How low can the lattice energy of rigid-ion CaBeF₄ be, over all crystal structures?

Ions are modelled as classical hard spheres with central point charges: Ca²⁺ of radius 1 Å, Be²⁺ of radius 0.35 Å and F⁻ of radius 1.35 Å. Two ions that don't overlap have the energy Z_i Z_j/r, with r in Å, so the unit is e²/(4πε₀ Å), about 14.4 eV. The radii only define a model, which needn't reproduce a real compound. Bound E₀, the infimum of the Ewald energy per formula unit over all periodic arrangements with the composition CaBeF₄, at any density and with any cell.

Bounds are rounded outwards (lower ones down, upper ones up), and the separate crystals' energies up. Gaps come from the printed bounds, as does the final percentage saved, which is rounded up.

Onsager spreads each charge over its ion's surface. By Newton's theorem no pair energy changes, and the total with the self-energies Z²/(2R) is a nonnegative field energy. So E₀ ≥ −(4/1 + 4/0.35 + 4/1.35)/2 ≈ −(4 + 11.4286 + 2.963)/2 ≥ −9.20. Shells of like sign may overlap, since that only lowers their repulsion. So the cations' shells can grow by δ if the anions' shrink by δ. The best δ solves 4/(1 + δ)² + 4/(0.35 + δ)² = 4/(1.35 − δ)², and δ = 0.56 gives E₀ ≥ −(4/1.56 + 4/0.91 + 4/0.79)/2 ≈ −(2.5641 + 4.3956 + 5.0633)/2 ≥ −6.02.

The contact distances are Ca–Ca 2, Ca–Be 1.35, Ca–F 2.35, Be–Be 0.7, Be–F 1.7, F–F 2.7, and the radius ratios are 0.74 and 0.26. Each structure type (or its antitype) below has its free parameters tuned within a range and is shrunk until ions touch. Only the nearest shells are listed.
type | F around Ca | F around Be | touching, to 0.5% | volume (Å³) | E, at most
zircon (c/a = 0.84) | 4 at 2.35, 4 at 2.44 | 4 at 1.70, 4 at 3.45 | Ca–F, Be–F, F–F | 81.7 | −4.676
TlAlF₄ (c/a = 1.71) | 8 at 3.02, 8 at 3.78 | 6 at 1.91, 16 at 4.27 | F–F | 95.1 | −4.138
The first is I4₁/amd (origin choice 1) with a = 7.297 and c/a = 0.841, Ca at (0, 0, 0), Be at (0, 0, 1/2), F at (0, 0.185, 0.331). Separate crystals, CaF₂ (fluorite type, −2.144) + BeF₂ (ideal cristobalite type, −2.619), give −4.763, which is lower.
The zircon type lies 1.344 above the better smearing bound. No shells overlap in it, so all of that is field energy.

More generally, replace each pair energy by a smooth h_ij(r) that is no larger beyond contact. If the matrix of Fourier transforms ĥ_ij(k) is positive semidefinite, the sum of h over all pairs and self-pairs is a sum of squares over k, so E₀ ≥ −[h_CaCa(0) + h_BeBe(0) + 4h_FF(0)]/2. A semidefinite program takes h_ij as a Gaussian-smoothed pair energy plus a polynomial in r² times a Gaussian, and interval arithmetic verifies it. Its dual is the relaxed optimum, a set of neighbour shells (uncertified, and counted only above 0.02 neighbours) that no crystal need have. Gaps are relative to the best lattice energy found.
method | F touching Ca | F touching Be | h_CaCa(0), h_BeBe(0), h_FF(0) | lower bound | gap | seconds (per Gaussian width)
ionic radii | – | – | 4.000, 11.429, 0.741 | −9.20 | 93% | –
shifted radii | – | – | 2.564, 4.396, 1.266 | −6.02 | 26% | –
degree 3 | 6.56 | 7.28 | 2.079, 3.136, 1.280 | −5.168 | 8.5% | 0.4
degree 7 | 5.82 | 6.68 | 2.0515, 3.0858, 1.2262 | −5.022 | 5.4% | 0.6
degree 15 | 5.93 | 6.55 | 2.052, 3.083, 1.221 | −5.010 | 5.2% | 1.4
degree 23 | 5.93 | 6.55 | 2.0521, 3.0833, 1.2206 | −5.009 | 5.2% | 2.4
So −5.009 ≤ E₀ ≤ −4.763.

nearest shells | relaxed optimum | zircon type
Ca around Ca | 7.24 at 4.22, 2.38 at 6.35 | 4 at 3.96, 4 at 5.87
Be around Ca | 3.9 at 3.59, 9.07 at 5.67 | 2 at 3.07, 4 at 3.96
F around Ca | 5.93 at 2.35, 13.6 at 4.08 | 4 at 2.35, 4 at 2.44
Be around Be | 8.42 at 2.98, 3.1 at 3.59 | 4 at 3.96, 4 at 5.87
F around Be | 6.55 at 1.70, 22.9 at 3.41 | 4 at 1.70, 4 at 3.45
F around F | 12.3 at 2.70, 12.7 at 4.15 | 2 at 2.70, 2 at 2.82
Without the hard cores between like charges, the bound falls to −5.391, and the optimum has F–F pairs at 2.08.

So forming CaBeF₄ from the separate crystals above can save at most 5.2% of their lattice energy.